Raising a 2-RDM bound without knowing the answer: one C–Cl σ bond and three lone pairs of the molecule ClC1CS1

The molecule C₂H₃ClS (SMILES ClC1CS1, with its heavy atoms numbered from the left). Bond lengths in Å: Cl–C2 1.76. We keep 8 electrons in 7 localized RHF/6-31G orbitals, and freeze the other 40. Filled in the mean field: 1 = s(Cl), 2 = σ(Cl–C2), 3 = p(Cl), 4 = p′(Cl). Empty: 5 = σ*(Cl–C2), 6 = outer p(Cl), 7 = outer p′(Cl). Outer orbitals lie beyond the valence shells.

H = Σ h_pq E_pq + ½ Σ (pq|rs)(E_pq E_rs − δ_qr E_ps), where E_pq = a_p†a_q + b_p†b_q, and a and b annihilate up and down electrons. Our bounds are for this finite model, defined by these rounded integrals, with h_pq = h_qp, (pq|rs) = (qp|rs) = (rs|pq) and all others zero. Repulsion integrals under 15 were replaced by their mean field. All energies are in millihartree.
h11 = −4223, h22 = −3852, h33 = −3675, h44 = −3669, h55 = −2925, h66 = −2333, h77 = −2327, h12 = −326, h15 = −61, h23 = −3, h24 = 1, h25 = −501, h36 = 643, h37 = 199, h46 = −200, h47 = 641, h56 = −4, h57 = −1, h67 = 1
(11|11) = 613, (11|22) = 411, (11|33) = 521, (11|44) = 520, (11|55) = 397, (11|66) = 409, (11|77) = 409, (22|22) = 605, (22|33) = 428, (22|44) = 427, (22|55) = 538, (22|66) = 345, (22|77) = 342, (33|33) = 527, (33|44) = 468, (33|55) = 392, (33|66) = 409, (33|77) = 377, (44|44) = 525, (44|55) = 392, (44|66) = 378, (44|77) = 407, (55|55) = 532, (55|66) = 323, (55|77) = 321, (66|66) = 357, (66|77) = 321, (77|77) = 357
(12|12) = 33, (13|13) = 105, (14|14) = 105, (15|15) = 49, (16|16) = 28, (17|17) = 28, (23|23) = 29, (24|24) = 29, (25|25) = 138, (34|34) = 29, (35|35) = 18, (36|36) = 67, (45|45) = 18, (47|47) = 66, (67|67) = 18
(11|15) = −36, (11|25) = 114, (11|36) = −117, (11|37) = −34, (11|46) = 34, (11|47) = −115, (22|12) = 48, (22|15) = 65, (22|25) = −16, (22|36) = −78, (22|37) = −23, (22|46) = 23, (22|47) = −79, (33|12) = 25, (33|25) = 91, (33|36) = −106, (33|37) = −31, (33|46) = 27, (33|47) = −92, (44|12) = 24, (44|25) = 91, (44|36) = −93, (44|37) = −27, (44|46) = 31, (44|47) = −105, (55|12) = 22, (55|15) = 46, (55|25) = −51, (55|36) = −68, (55|37) = −20, (55|46) = 20, (55|47) = −70, (66|12) = 15, (66|25) = 61, (66|36) = −59, (66|37) = −17, (66|46) = 17, (66|47) = −57, (77|25) = 62, (77|36) = −58, (77|37) = −17, (77|46) = 17, (77|47) = −58
(12|15) = 37, (13|16) = −38, (13|23) = 27, (13|35) = 17, (13|56) = −18, (14|17) = −37, (14|24) = 27, (14|45) = 16, (14|57) = −18, (15|25) = −15, (23|35) = 20, (24|45) = 20, (25|36) = −40, (25|47) = −39, (34|67) = 15, (36|37) = 17, (36|46) = −17, (36|47) = 48, (37|47) = 17, (46|47) = −17

We want a good lower bound on the energy E of the lowest singlet, and will compare with a trial state only at the end. The variational 2-RDM (two-electron reduced density matrix) lower bound, or bootstrap, is a semidefinite program. Its unknowns are the one- and two-body moments (expectation values), and it minimizes ⟨H⟩ under conditions that the true state meets. The moments that it finds, the minimizer, need not be those of any state. They can be taken real, and averaged over spin rotations. We start with the sum rules ⟨N⟩ = 8, ⟨E_pq N⟩ = 8⟨E_pq⟩ and ⟨S²⟩ = 0, and with ⟨O†O⟩ ≥ 0 for every O that removes two electrons (the P condition), adds two (Q) or moves one (G). At each step we try further conditions, going on to larger ones, up to a limit, if none gains much. We shortlist them by their results, and from that list keep the cheapest that gains at least two thirds as much as the best.

For orbital 1, say, α1 = a1†a1, β1 = b1†b1, α1′ = 1 − α1, n1 = E11, m1 = 2 − n1, S1 is its spin, and z1, s1 and d1 project on zero, single and double occupation. Numbers are computed in floating point unless they are called proved. Proved bounds are rounded outwards. Unproved energies and gains can be off by 1 in their last digit, as we round them so that they add up. Working uses the printed numbers, an expectation value given without working uses the unrounded moments, and a 0 may be a small number rounded.

Step 1. P, Q and G give −18162.101. We show a few of the moments, rounded, in units of 10⁻⁵.
moment | meaning | minimizer
n5 | electrons in σ*(Cl–C2) | 2711
m2 | holes in σ(Cl–C2) | 2363
m3 | holes in p(Cl) | 785
m2n5 | holes in σ(Cl–C2) times electrons in σ*(Cl–C2) | 4456
m3n6 | holes in p(Cl) times electrons in outer p(Cl) | 1157
m4n7 | holes in p′(Cl) times electrons in outer p′(Cl) | 1140
S3·S6 | spin correlation of p(Cl) and outer p(Cl) | −269
S4·S7 | spin correlation of p′(Cl) and outer p′(Cl) | −259
S2·S5 | spin correlation of σ(Cl–C2) and σ*(Cl–C2) | −202
E52² | a pair from σ(Cl–C2) to σ*(Cl–C2) | −19195
E63E74 | electrons from p(Cl) to outer p(Cl) and from p′(Cl) to outer p′(Cl) | −9675
E52E63 | electrons from σ(Cl–C2) to σ*(Cl–C2) and from p(Cl) to outer p(Cl) | 7909

Erdahl's T1 condition is ⟨O†O + OO†⟩ ≥ 0 for any sum O of products of three annihilators. The three-body terms cancel. T2 is like T1, but for products of a creator followed by two annihilators. The negative eigenvalues of the whole T1 matrix, over spin orbitals, add up to −2836 in those units, with most weight on products of the orbitals 356 (10%), 247 (6%), 456 (5%) and 225 (5%). Those of T2 add up to −16058, led by 5†47 (3%), 2†36 (3%), 5†25 (3%) and 5†27 (2%).

To find the numbered tests, we scan thousands of simple inequalities at the minimizer, and pick a few that it breaks, favouring short ones with a large estimated gain.

T2′ extends T2 by letting each of its two squares add its own single annihilators, on any of the same orbitals, to O.
(1) This tests the amplitude for moving a pair from p(Cl) to σ*(Cl–C2) with the T2′ operators u = m3a5, v = n6a5 and w = E53a3, writing (u,v) for ⟨u†v + vu†⟩.
(u,u) = ⟨m3 + 2 z3⟩ = 785 + 2(213) = 1211
(v,v) = ⟨n6 + 2 d6⟩ = 785 + 2(185) = 1155
(w,w) = ⟨1 − m3 − ½ n5 + z3 + ½ m3n5⟩ = 100000 − 785 − ½(2711) + 213 + ½(496) = 98320.5
(u,v) = ⟨m3n6⟩ = 1157
(u,w) = ⟨E53²⟩ = −4220
(v,w) = 0
For O = 20u − 18v + w, (O,O) = 400(1211) + 324(1155) + 98320.5 − 720(1157) + 40(−4220) − 36(0) = −44899.5, which is impossible.

(2) An odd number of electrons in s(Cl) and σ*(Cl–C2) leaves a net spin. With Y = m1 + 2 m2 − n5 − 1 and T = S1 + S5, Y + 2Tz is odd, so its square is at least 1, and averaging over rotations gives 3Y² + 4T² ≥ 3.
⟨Y²⟩ = ⟨1 − m1 + 3 n5 + 2 z1 + 8 z2 + 2 d5 + 4 m1m2 − 2 m1n5 − 4 m2n5⟩ = 100000 − 349 + 3(2711) + 2(101) + 8(936) + 2(1230) + 4(153) − 2(641) − 4(4456) = 99440
⟨T²⟩ = ⟨¾ s1 + ¾ s5 + 2 S1·S5⟩ = ¾(146) + ¾(252) + 2(−5) = 288.5
⟨3Y² + 4T² − 3⟩ = 3(99440) + 4(288.5) − 300000 = −526, which is impossible.

Braces limit O to some orbitals. Three sets in braces give the orbitals for each of O's three factors. Doublet or quartet limits O to that spin. We can ask that a few orbitals have a positive reduced density matrix, with only the electron numbers and spins that the other orbitals can complete. Its higher moments are new unknowns, shared with any other condition on those orbitals.
A condition's cost is its number of Lagrange multipliers: one for an equation or inequality, and r(r + 1)/2 for each spin block with r rows, which makes 3724 for P, Q and G. Its least eigenvalue is that of its matrix at the current minimizer, in the moments' units, with a row for each distinct product of operators. Its gain is the rise in the bound when we add it and solve again. A density matrix has a row for each allowed state. Higher moments are chosen to make the least eigenvalue as large as possible, even where kept conditions share them.
To search for good orbitals for a type of condition, we estimate the gains of many choices, solve with up to three of the most promising, and list the best. Other candidates may just take the orbitals of a numbered test. In all we solve with 14 conditions, and list 8.
condition | cost | least eigenvalue | gain
(2) alone | 1 | – | 0.016
(1) with any coefficients | 6 | −67 | 0.043
quartet T2 on {3,4}†{3,6,7}{4,6,7} | 78 | −28 | 0.116
density matrix of {1,2,5} | 105 | −1.9 | 0.132
T1 on {3,4,6,7} | 220 | −30 | 0.100
T2 on {2,3,4}†{3,4}{6,7} | 378 | −35 | 0.147
T2 on {1,2,5} | 423 | −22 | 0.104
T1 on {3,4}{1,3,6,7}{1,3,6,7} | 451 | −53 | 0.320
We keep T1 on {3,4}{1,3,6,7}{1,3,6,7}, and the bound rises to −18161.781.

Step 2. From here on we mostly pick moments that have changed a lot, or that a test below depends on.
moment | meaning | last minimizer | minimizer
n5 | electrons in σ*(Cl–C2) | 2711 | 2693
n5n6 | electrons in σ*(Cl–C2) times electrons in outer p(Cl) | 365 | 295
S4·S5 | spin correlation of p′(Cl) and σ*(Cl–C2) | −20 | −37
S5·S6 | spin correlation of σ*(Cl–C2) and outer p(Cl) | 18 | 31
E73E64 | electrons from p(Cl) to outer p′(Cl) and from p′(Cl) to outer p(Cl) | 4439 | 4743

The negative eigenvalues of T1 add up to −2641, led by 356 (10%), 247 (8%), 456 (5%) and 225 (4%). Those of T2 add up to −14150, led by 5†47 (3%), 5†27 (3%), 2†36 (3%) and 5†25 (3%).

(3) This tests the amplitude for moving an electron from outer p(Cl) to outer p′(Cl) with the T1 operators u = a3b5a6 and v = a3b5a7.
(u,u) = ⟨α3β5α6 + α3′β5′α6′⟩ = ⟨½ m3 − ¼ m3n5 − ¼ m3n6 + ¼ n5n6 − ⅓ S3·S5 + ⅓ S3·S6 − ⅓ S5·S6⟩ = ½(799) − ¼(492) − ¼(1115) + ¼(295) − ⅓(−22) + ⅓(−279) − ⅓(31) = −24.5, which is already impossible
(v,v) = ⟨α3β5α7 + α3′β5′α7′⟩ = ⟨½ m3 − ¼ m3n5 − ¼ m3n7 + ¼ n5n7 − ⅓ S3·S5 + ⅓ S3·S7 − ⅓ S5·S7⟩ = ½(799) − ¼(492) − ¼(414) + ¼(613) − ⅓(−22) + ⅓(2) − ⅓(41) ≈ 321
(u,v) = ⟨−a7†a6α3′ + a7†a6β5⟩ = ⟨−⅙ E76m3 + ⅓ E76n5 − ⅙ E73E36 + ⅙ E56E75⟩ = −⅙(117) + ⅓(−15) − ⅙(195) + ⅙(2) ≈ −57
For O = 6u + v, (O,O) = 36(−24.5) + 321 + 12(−57) = −1245, which is impossible.

(4) The spin of σ(Cl–C2) can couple to σ*(Cl–C2) only while that holds one electron, and S2·S5 is −¾ in a singlet and ¼ in a triplet. So S2·S5 ≥ −¾ s5.
⟨¾ s5 + S2·S5⟩ = ¾(257) + (−201) = −8.25, which is impossible.

The Brillouin conditions are ⟨[H, E_pq]⟩ = 0, which holds in any eigenstate.
We solve with 20 conditions, and list 12.
condition | cost | least eigenvalue | gain
(4) alone | 1 | – | 0.002
density matrix of {2,5} | 15 | −3.2 | 0.016
Brillouin conditions | 21 | – | 0.000
T1 on {3,5,6,7} | 220 | −40 | 0.026
T2 on {1,2,5} | 423 | −16 | 0.059
quartet T2 on {2,3,4,7}†{3,5,6,7}{4,5,6,7} | 820 | −37 | 0.086
T2 on {5,6,7}†{6,7}{2,3,4} | 837 | −37 | 0.058
T1 on {3,4,5,6,7} | 875 | −41 | 0.103
density matrix of {3,5,6,7} | 902 | −1.0 | 0.064
T1 on {3,4,5}{3,6,7}{2,3,4,5} | 981 | −59 | 0.147
density matrices of {1,2,3,5} and {3,4,6,7} | 1804 | −1.6 | 0.390
T2′ on {5,7}†{5,6,7}{1,2,3,4} | 2253 | −37 | 0.039
We keep the density matrices of {1,2,3,5} and {3,4,6,7}, and the bound rises to −18161.391.

Step 3. The unit is now 10⁻⁴.
moment | meaning | last minimizer | minimizer
m2m3 | holes in σ(Cl–C2) times holes in p(Cl) | 37 | 24
m3n5 | holes in p(Cl) times electrons in σ*(Cl–C2) | 49 | 34
n6n7 | electrons in outer p(Cl) times electrons in outer p′(Cl) | 43 | 33
E52² | a pair from σ(Cl–C2) to σ*(Cl–C2) | −1922 | −1928
E73E64 | electrons from p(Cl) to outer p′(Cl) and from p′(Cl) to outer p(Cl) | 474 | 487

The negative eigenvalues of T1 add up to −176, led by 455 (6%), 245 (5%), 467 (5%) and 257 (4%). Those of T2 add up to −985, led by 5†27 (4%), 5†47 (3%), 2†47 (3%) and 7†25 (3%).

We solve with 13 conditions, and list 9.
condition | cost | least eigenvalue | gain
density matrix of {1,2,4,5} | 902 | −0.14 | 0.082
T2 on {1,2,4,5,7}†{5,7}{1,2,4} | 2295 | −7.4 | 0.059
T1 on {1,2,3,5}{1,2,4,5,7}{1,3,4,5,7} | 2556 | −7.9 | 0.090
quartet T2 on {1,2,4,5,6}†{1,3,4,5,7}{2,3,4,5,7} | 2850 | −11 | 0.113
all of T1 | 6958 | −13 | 0.208
T2′ on {1,2,4,5,7}†{2,5,7}{1,2,4,5,7} | 7705 | −19 | 0.101
quartet T2 on {1,2,3,4,6,7}†{1,3,4,5,6,7}{2,3,4,5,6,7} | 8001 | −7.2 | 0.243
T2 on {1,2,4,5,7}†{1,2,5}{2,3,4,7} | 8210 | −12 | 0.098
T2 on {1,2,4,5}†{1,2,5}{2,3,4,6,7} | 8382 | −10 | 0.134
We keep all of T1, and the bound rises to −18161.183.

Step 4.
moment | meaning | last minimizer | minimizer
m2n7 | holes in σ(Cl–C2) times electrons in outer p′(Cl) | 42 | 16
m4n5 | holes in p′(Cl) times electrons in σ*(Cl–C2) | 61 | 25
n5n7 | electrons in σ*(Cl–C2) times electrons in outer p′(Cl) | 58 | 20
E41² | a pair from s(Cl) to p′(Cl) | 16 | 14
E62E53 | electrons from σ(Cl–C2) to outer p(Cl) and from p(Cl) to σ*(Cl–C2) | −488 | −405

The negative eigenvalues of T2 add up to −85, led by 2†25 (4%), 5†25 (4%), 1†14 (4%) and 1†17 (3%).

condition | cost | least eigenvalue | gain
Brillouin conditions | 21 | – | 0.000
quartet T2 on {1,2,3,4,6,7}†{1,3,4,5,6,7}{2,3,4,5,6,7} | 8001 | −0.78 | 0.057
T2 on {1,2,4,5,7} | 9150 | −1.6 | 0.029
quartet T2 | 10878 | −0.92 | 0.066
We keep quartet T2 on {1,2,3,4,6,7}†{1,3,4,5,6,7}{2,3,4,5,6,7}, and the bound rises to −18161.126.

We stop here, as the conditions' gains have become small next to their total so far.

How much is still missing? The bound has risen by 0.975, while the sum of T2's negative eigenvalues, in units of 10⁻⁴, has gone from −1606 to −19. But that sum can't see what T2 itself misses, so a small one doesn't mean a small gap. To know, we need an upper bound.
A configuration lists the number of electrons in each orbital. The upper bound comes from a trial state, here the lowest singlet eigenvector, at −18160.892. Its main configurations, with their weights rounded down, are 2222000 97.9%, 2022200 0.91%, 2211011 0.23%, 2112110 0.13%, 1122200 0.12%, 2121101 0.12%. So the gap was 1.209 and is now 0.234, with 81% of it closed.

These four additions cost 17214. Leaving out each addition in turn would lose 0.000, 0.050, 0.022 and 0.057. So T1 on {3,4}{1,3,6,7}{1,3,6,7} could now be dropped. For comparison, P, Q and G would leave 0.448 with all of T1 at a cost of 6958, or 0.026 with all of T2′ at a cost of 74781.

For the conditions that we kept, the Lagrange multipliers write H as a constant plus terms with nonnegative expectation values (a sum-of-squares certificate, too long to print). Rounding them and the trial state, checking in exact arithmetic and rounding the result outwards proves −18161.127 ≤ E ≤ −18160.892.
Evaluating the certificate in the trial state shows where the remaining gap is, rounded so as to add up: 0.005 in P, 0.008 in Q, 0.157 in G, 0.017 in the density matrices of {1,2,3,5} and {3,4,6,7}, 0.015 in all of T1 and 0.032 in quartet T2 on {1,2,3,4,6,7}†{1,3,4,5,6,7}{2,3,4,5,6,7}. The other condition has under 0.001.